A one-dimensional cluster A₂BC with contact forces

The real line holds two bosons A of mass 5, one particle B of mass 9 and one particle C of mass 1. H = Σpᵢ²/2mᵢ + Σgᵢⱼδ(xᵢ − xⱼ) over six pairs (ħ = 1), where g(AA) = −1, g(AB) = 0, g(AC) = −4 and g(BC) = −1. Is A₂BC stable, and where is the bottom E of its spectrum?

Decimal bounds, including those on the margin of stability, are rounded outwards (lower ones down, upper ones up). Percentages come from the printed bounds.

A pair of reduced mass μ has the cusp exp(−κ|x|), with κ = −μg: κ(AA) = 1 × 5/2 = 5/2, κ(AB) = 0 × 45/14 = 0, κ(AC) = 4 × 5/6 = 10/3 and κ(BC) = 1 × 9/10 = 9/10. So A₂ is bound at −½ × 5/2 × 1 = −5/4, AC is bound at −½ × 10/3 × 4 = −20/3 and BC is bound at −½ × 9/10 × 1 = −9/20.

Hall–Post: the internal kinetic energy is the sum of the pairs' relative ones with weights (mᵢ + mⱼ)/20, and each weight divides that pair's energy. That gives E ≥ −(5/4)/(1/2) − 2 × (20/3)/(3/10) − (9/20)/(1/2) = −2153/45 ≥ −47.8445.

Barta: E is at least the least Hψ/ψ of any positive ψ. The product ψ of the six cusps cancels every δ, and decays in each gap at the rate a = Σκ of the pairs spanning it. With vᵢ = −∂ᵢ ln ψ/mᵢ, the six orderings up to reflection have
ordering | a | v | Hψ/ψ = −Σ½mv² | probability
AABC | 35/6, 20/3, 227/30 | −7/6, −1/6, −1/10, 227/30 | −245/72 − 5/72 − 9/200 − 51529/1800 = −2893/90 | 0.0378
AACB | 35/6, 20/3, 9/10 | −7/6, −1/6, 173/30, 1/10 | −245/72 − 5/72 − 29929/1800 − 9/200 = −1813/90 | 0.3182
ABAC | 35/6, 101/15, 227/30 | −7/6, −1/10, −1/6, 227/30 | −245/72 − 9/200 − 5/72 − 51529/1800 = −2893/90 | 0.0375
ABCA | 35/6, 101/15, 35/6 | −7/6, −1/10, 9/10, 7/6 | −245/72 − 9/200 − 81/200 − 245/72 = −653/90 | 0.0486
ACAB | 35/6, 101/15, 9/10 | −7/6, −9/10, 7/6, 1/10 | −245/72 − 81/200 − 245/72 − 9/200 = −653/90 | 0.3150
BAAC | 9/10, 101/15, 227/30 | −1/10, −7/6, −1/6, 227/30 | −9/200 − 245/72 − 5/72 − 51529/1800 = −2893/90 | 0.2429
The least value, in AABC, ABAC and BAAC, proves E ≥ −2893/90 ≥ −32.1445. The probabilities go as 1/Πa, and averaging with their unrounded values gives E ≤ −6361/330 ≤ −19.2757.

The v need not be a gradient. Squaring ∂ᵢ + mᵢvᵢ proves E ≥ −max Σ½mv² whenever the separation speeds of two neighbours, before and after their exchange, add up to at least −2g: 2 for AA, 0 for AB, 8 for AC and 2 for BC. The optimum rounds to this, with v reversed and negated in mirror images.
ordering | v | Σ½mv²
AABC | −0.96, 0.04, −0.18, 6.27 | 22.11025
AACB | −1.6, −0.6, 5.1, 0.65 | 22.20625
ABAC | −0.93, −0.2, 0.02, 6.29 | 22.1253
ABCA | −1.74, −0.39, 0.61, 2.34 | 22.1285
ACAB | −2.34, −0.56, 1.74, 0.39 | 22.09925
BAAC | −0.21, −0.94, 0.06, 6.28 | 22.13565
In BAAC, for instance, BA has −0.73 + 0.73 = 0 with ABAC, AA has 2 × 1 = 2 and AC has 6.22 + 1.78 = 8 with BACA. Hence E ≥ −22.20625.

For an upper bound, let the rate in a gap depend freely on the two groups that it separates: a = 8 for A–ABC, 3 for B–A₂C, 6.6 for C–A₂B, 8.3 for A₂–BC and 8.6 for AB–AC.
ordering | probability, rounded to sum to 1 | v | Σ½mv² | contacts Σga
AABC | 0.1035 | −1.6, −0.06, 17/90, 6.6 | 28.35 | −8 − 6.6 = −14.6
AACB | 0.2278 | −1.6, −0.06, 5.3, 1/3 | 20.95 | −8 − 33.2 − 3 = −44.2
ABAC | 0.0999 | −1.6, −1/15, 0.4, 6.6 | 28.60 | −26.4
ABCA | 0.0825 | −1.6, −1/15, 0.6, 1.6 | 13.00 | −8.6 − 32 = −40.6
ACAB | 0.2198 | −1.6, −0.6, 1.12, 1/3 | 10.22 | −32 − 34.4 = −66.4
BAAC | 0.2665 | −1/3, −1.12, 0.4, 6.6 | 25.82 | −8.6 − 26.4 = −35
The unrounded entries give E ≤ −20.7256, and sums of 3, 8 and 24 such functions, with identical particles told apart and then symmetrized, give −20.8519, −20.9742 and −21.0415 (1.1 s).

Against E ≤ −21.0415, relative gaps are 127% for Hall–Post, 53% for Barta and 5.2% for the unrounded v, whose bound is −22.1365 (10 ms). Uncertified, the optimum's multipliers (and the trial state) give probability 0.301 (0.271) to BAAC, 0.181 (0.220) to AACB and 0.162 (0.204) to ACAB, the trial state's three likeliest orderings, while ⟨δ⟩ is 4.24 (4.77) for AA, 1.92 (2.25) for AB, 4.64 (4.38) for AC and 2.92 (2.20) for BC.

The same bound on the fragments gives thresholds of at least −20.3514 for B + A₂C, at least −7.9626 for A + ABC, −20/3 for AB + AC, −17/10 for A₂ + BC and at least −1.2501 for C + A₂B. So A₂BC is stable, by at least 0.6901, or about 3.3% of |E|.